The best shape of cluster for the mass-imbalanced Hubbard model on the tetragonal lattice of chains at n = 1

Spin-½ electrons move on an infinite three-dimensional lattice. The bond vectors, in the lattice basis, are of two types:
  α (chains): (1,0,0), with t↑ = 1, t↓ = 0.4
  β (between chains): (0,1,0), (0,0,1), with t↑ = 0.5, t↓ = 0.2
Each site has six bonds.

  H = Σ_bonds [−t↑ T↑_ij − t↓ T↓_ij] + Σ_sites (U/2) q_i²,

with T↑_ij = c†_i↑ c_j↑ + h.c., T↓_ij = c†_i↓ c_j↓ + h.c. and q_i = n_i − 1. Here U = 4. There is n = 1 electron per site, with any magnetization, and e is the ground-state energy per site.

Which of these clusters of six sites gives the highest lower bound on e? Sites are named by position, so 100 is the site at (1,0,0).
  (a) 000 001 002 010 012 110
  (b) 000 001 002 011 110 111
  (c) 011 101 110 111 112 211
  (d) 000 001 100 200 300 400
  (e) 010 011 020 100 110 111
  (f) 010 011 100 110 111 210
  (g) 010 100 110 200 210 310
  (h) 000 001 010 100 101 110
  (i) 000 001 100 101 200 201

Bounds are rounded outwards (lower ones down, upper ones up). Gaps come from the printed numbers.

Averaging a ground state over the lattice's symmetries keeps its energy and gives equivalent terms equal means. So if a cluster operator h has the same total coefficient, for each type of term, as one cell of H − μ Σ q_i, then e = ⟨h⟩, which is at least the lowest level λ of h over all sectors of particle number and Sᶻ. Each bound has its own best μ, and a cluster's means refer to a mixture of the lowest states of h with the right density. A cell has one α bond and two β bonds, so with the sites numbered as listed, equal weights are:
cluster | bonds | shape | weight of a bond (α, β) | of a site
(a) | α 46, β 12 14 23 35 | path | 1, 1/2 | 1/6
(b) | α 46, β 12 23 24 56 | tree | 1, 1/2 | 1/6
(c) | α 14 46, β 24 34 45 | star | 1/2, 2/3 | 1/6
(d) | α 13 34 45 56, β 12 | path | 1/4, 2 | 1/6
(e) | α 15 26, β 12 13 45 56 | 4-ring, two dangling sites | 1/2, 1/2 | 1/6
(f) | α 14 25 46, β 12 34 45 | 4-ring, two dangling sites | 1/3, 2/3 | 1/6
(g) | α 13 24 35 56, β 23 45 | 4-ring, two dangling sites | 1/4, 1 | 1/6
(h) | α 14 25 36, β 12 13 45 46 | two 4-rings | 1/3, 1/2 | 1/6
(i) | α 13 24 35 46, β 12 34 56 | two 4-rings | 1/4, 2/3 | 1/6

Upper bounds come from trial states. Uncorrelated sites, filled at random so as to minimize just the on-site terms, have energy 0. A Hartree–Fock state in a doubled cell (local spins up to 0.43, hardly any net spin, densities that differ by up to 0.14 on equivalent sites) gives e ≤ −0.3591. Separate rods holding 2/3 of the bonds, in matrix-product states of bond dimension 120, give e ≤ −0.3390. A gap is the distance from a lower bound to −0.3591, relative to the energy 0.3591 gained over the uncorrelated sites.

Each bound is at its best μ. N lists the particle numbers in one optimal mixture, with uncertified probabilities.
cluster | equal weights | optimized weights | gap | N | seconds
(a) | −1.4899 | −1.1824 | 229% | 5 (0.095), 6 (0.809), 7 (0.096) | 2
(b) | −1.3908 | −1.0817 | 201% | 5 (0.127), 6 (0.746), 7 (0.127) | 0.9
(c) | −0.8868 | −0.6212 | 73% | 4 (0.009), 5 (0.063), 6 (0.855), 7 (0.063), 8 (0.010) | 0.7
(d) | −1.4899 | −1.1824 | 229% | 5 (0.09), 6 (0.82), 7 (0.09) | 2
(e) | −1.0292 | −0.8165 | 127% | 6 | 0.8
(f) | −0.8608 | −0.7093 | 98% | 6 | 2
(g) | −1.0034 | −0.8144 | 127% | 6 | 0.9
(h) | −0.8174 | −0.7861 | 119% | 6 | 0.7
(i) | −0.8174 | −0.7861 | 119% | 6 | 0.7

Cluster (c) is best after optimization, while with equal weights (h) and (i) tie for best. More bonds do not settle it: (h) has 7, against 5 in (c). Reweighting helps (b) most, by 0.3091.

The weights of (d), at μ = 0, round to
  h = −0.34 T↓_13 − 0.04 T↓_34 − 0.02 T↓_45 − 0.4 T↓_12 − 0.84 T↑_13 − 0.11 T↑_34 − 0.05 T↑_45 − T↑_12 + 1.47 q_1² + 0.27 q_2² + 0.21 q_3² + 0.06 q_4² − 0.01 q_5².
With 0, 1, 2, … electrons the lowest levels are about 2.00, −0.30, −0.92, −1.12, −1.184, −1.184, −1.184, −1.184, −1.184, −1.12, −0.92, −0.30, 2.00. The proved minimum gives e ≥ −1.1836. A separate certificate, not shown, has less rounded coefficients, and its own minimum over all particle numbers gives −1.1824.

The weights of (f), at μ = 0, round to
  h = −0.2 T↓_14 − 0.07 T↓_25 − 0.13 T↓_46 − 0.07 T↓_12 − 0.13 T↓_34 − 0.2 T↓_45 − 0.5 T↑_14 − 0.09 T↑_25 − 0.41 T↑_46 − 0.09 T↑_12 − 0.41 T↑_34 − 0.5 T↑_45 + 0.13 q_1² + 0.14 q_2² + 0.02 q_3² + 1.56 q_4² + 0.13 q_5² + 0.02 q_6².
The levels are about 2.00, 0.001, −0.37, −0.55, −0.64, −0.697, −0.709, −0.697, −0.64, −0.55, −0.37, 0.001, 2.00. The proved minimum gives e ≥ −0.7094. A separate certificate with less rounded coefficients gives −0.7093.

For (c), at μ = 0, h is the sum over rows of the coefficient times the average of the operators.
operators | equal share | mean at equal shares (uncertified) | optimized coefficient, rounded
q_i², total 2:
  q_1², q_6² | 1/3 | 0.17 | 0.09
  q_2², q_3², q_5² | 1/2 | 0.07 | 0
  q_4² | 1/6 | 0.39 | 1.91
The terms that leave no choice add −(T↑_14 + T↑_46)/2 − 0.4(T↓_14 + T↓_46)/2 − (T↑_24 + T↑_34 + T↑_45)/3 − 0.4(T↓_24 + T↓_34 + T↓_45)/3.
The levels are about 2.00, −0.28, −0.577, −0.609, −0.621, −0.621, −0.621, −0.621, −0.621, −0.609, −0.577, −0.28, 2.00. The proved minimum gives e ≥ −0.6212. Equal weights let ⟨q_4²⟩ exceed ⟨q_2²⟩ by 0.32, and the optimum brings both to about 0.20.

The gap 0.2621 of (c) splits among the terms of H by the difference of their uncertified means:
term | coefficient per site | mean in the bound | in the best trial state | part of the gap
T↑_ij on α bonds | −1 | 0.4319 | 0.3474 | 0.0845
T↓_ij on α bonds | −0.4 | 0.4236 | 0.2173 | 0.0825
T↑_ij on β bonds | −1 | 0.2973 | 0.1521 | 0.1452
T↓_ij on β bonds | −0.4 | 0.3045 | 0.1031 | 0.0806
q_i² | 2 | 0.1996 | 0.1342 | −0.1308
These approximate parts add up to 0.2620.

Two shapes can share H, each adding its own λ. Pairing (c) with (a), (b), (d), (e), (f), (g), (h) or (i) gains nothing at this precision.

Result: −0.6212 ≤ e ≤ −0.3591, a gap of 73%. The lower bound comes from cluster (c), as worked above.

With U tripled, the optimized bounds become (a) −0.5246, (b) −0.4665, (c) −0.2268, (d) −0.5246, (e) −0.3701, (f) −0.2626, (g) −0.3726, (h) −0.3612 and (i) −0.3612, so the lead is unchanged.